Rabi-coupled bosons on the hyperkagome lattice at filling 1

Each site of the infinite hyperkagome lattice (corner-sharing triangles in three dimensions) holds any number of bosons a and b, with n = n_a + n_b. A site has 4 neighbours.
H = −Σ_⟨ij⟩ K_ij + Σ u_i, with K_ij = a_i†a_j + b_i†b_j + h.c. and u = 10n_a(n_a − 1) + 10n_b(n_b − 1) + 10n_a n_b − 3(a†b + b†a).
Bound e, the lowest energy per site at mean density ⟨n⟩ = 1.

Bounds and percentage ranges are rounded outwards (lower ends down, upper ends up). Gaps and other percentages come from the printed numbers.

Anderson's bound writes H as a sum of overlapping cluster Hamiltonians h, each at least its lowest level. Single bonds need no chemical potential here. Each h conserves N = Σ n, so small N can be diagonalized (levels at or near the minimum are rounded down, to certified floors). For the tail of large N, h is bounded by a sum of one-site floors, since ±K_ij ≤ n_i + n_j, and minimizing over the composition, with a†b + b†a ≤ n, gives u ≥ (15/2)n² − 13n.
A bond has h = −K₁₂ + ¼(u₁ + u₂). On |b, b⟩, |a, b⟩, |a, a⟩, |b², 0⟩, |ab, 0⟩, |a², 0⟩ (symmetrized) it is [0, −¾√2, 0, −2, 0, 0; −¾√2, 0, −¾√2, 0, −2, 0; 0, −¾√2, 0, 0, 0, −2; −2, 0, 0, 5, −¾√2, 0; 0, −2, 0, −¾√2, 5/2, −¾√2; 0, 0, −2, 0, −¾√2, 5]. For N = 0…3 the lowest levels are 0, −1.75, −2.4051, −1.125. For whole n the floor is 1.875n² − 4.25n ≥ 2n − 5 on each end, so h ≥ 2N − 10, which is at least −2 from N = 4 on. So e ≥ 2 × (−2.4051) ≥ −4.811.

For the star of bonds around a site, let h be 0.65u − 1.23n at the centre, plus the mean of 0.35u + 0.39n − 2K over its 4 neighbours. For N = 0…8 the lowest levels are 0, −3.482, −4.132, −4.581, −4.842, −4.8805, −4.486, −3.808, −2.88, and none is below −1.677 from there to N = 11. For whole n the floor is 4.875n² − 11.68n ≥ 2n − 8.805 on the centre and 0.65625n² − 1.54n ≥ 2n − 4.71375 on each of 4 tips, so h ≥ 2N − 27.66, which is at least −3.66 from N = 12 on. The stars add up to H with u replaced by u − 0.84n, so e ≥ 0.84 − 4.8805 ≥ −4.041.

Trial states bound e from above. The best Gutzwiller product of one-site states that was found has probabilities P(0), P(1), … ≈ 0.117, 0.769, 0.112, 0.002, <0.001, … with |⟨a⟩| = 0.52 and |⟨b⟩| = 0.52. From its unrounded amplitudes, on-site energy −1.388 and hopping −2.152 give e ≤ −3.540. Products of clusters of 2 sites, holding 1/4 of the bonds, give −3.580. Those of 3 sites, holding 1/2 of the bonds, give −3.636.

In the table, a cluster's bonds first have equal weights within a class, each with its share of its ends. Then each u, n and bond gets its own weight. The chemical potential is optimized for every entry. Sectors up to the listed N are certified one by one, on symmetric states, which hold the lowest level by Perron–Frobenius. A star's rim is the bonds among its tips. Gaps from the reweighted bounds to −3.636 are relative to T = 2.15, the size of the hopping energy in the cluster product.
clusters | sites | N ≤ | states in the largest sector | e ≥ (equal) | e ≥ (reweighted) | gap | seconds
bonds | 2 | 18 | 670 | −4.811 | −4.811 | 55% | 0.3
pairs of adjacent bonds | 3 | 7 | 416 | −4.428 | −4.376 | 34% | 0.2
triangles | 3 | 7 | 152 | −4.370 | −4.370 | 34% | 0.07
stars | 5 | 12 | 17426 | −4.083 | −4.041 | 19% | 4
stars with their rims | 5 | 10 | 13592 | −4.129 | −4.041 | 19% | 2

Once averaged over the lattice's symmetries, a state has the same ⟨n⟩, ⟨u⟩ and ⟨K⟩ throughout each class, and reweighting exploits that. The optimum of the equally weighted stars with their rims has these uncertified averages:
part | averages | its best share of the class's u or K
α: 1 site of degree 4 | ⟨n⟩ = 1.00, ⟨u⟩ = −1.64 | 0.65
β: 4 sites of degree 2 | ⟨n⟩ = 1.00, ⟨u⟩ = −1.86 | 0.35
4 bonds α–β | ⟨K⟩ = 1.12 | 0.99
2 bonds β–β | ⟨K⟩ = 1.27 | 0.01
After reweighting, ⟨u⟩ = −1.70 on sites and ⟨K⟩ = 1.17 on bonds. Leaving the weights of n, of u or of the bonds unoptimized gives −4.067, −4.116 or −4.122. With all weights free, also making equivalent sites agree on every P(n) up to n = 4 gives −4.040. At the reweighted optimum (−4.041) the 5-site cluster has N = 5, and P(n) ≈ 0.095, 0.811, 0.093, 0.001, <0.001, … on a site of degree 4, against 0.109, 0.784, 0.105, 0.002, <0.001, … in the cluster product. Thus −4.040 ≤ e ≤ −3.636, and the Gutzwiller bound is too high by 4.4% to 24% of T.

With the hopping scaled by s, using reweighted stars with their rims:
s | e ≥ | Gutzwiller e ≤
1/4 | −3.043 | −3.000
1/2 | −3.204 | −3.000
3/4 | −3.533 | −3.105
5/4 | −4.687 | −4.144
3/2 | −5.425 | −4.842
2 | −7.055 | −6.396
As e is concave in s, the true hopping energy at s = 1 is at least (−7.055 + 3.636)/1 = −3.419 and at most (−3.636 + 3.204)/0.5 = −0.864.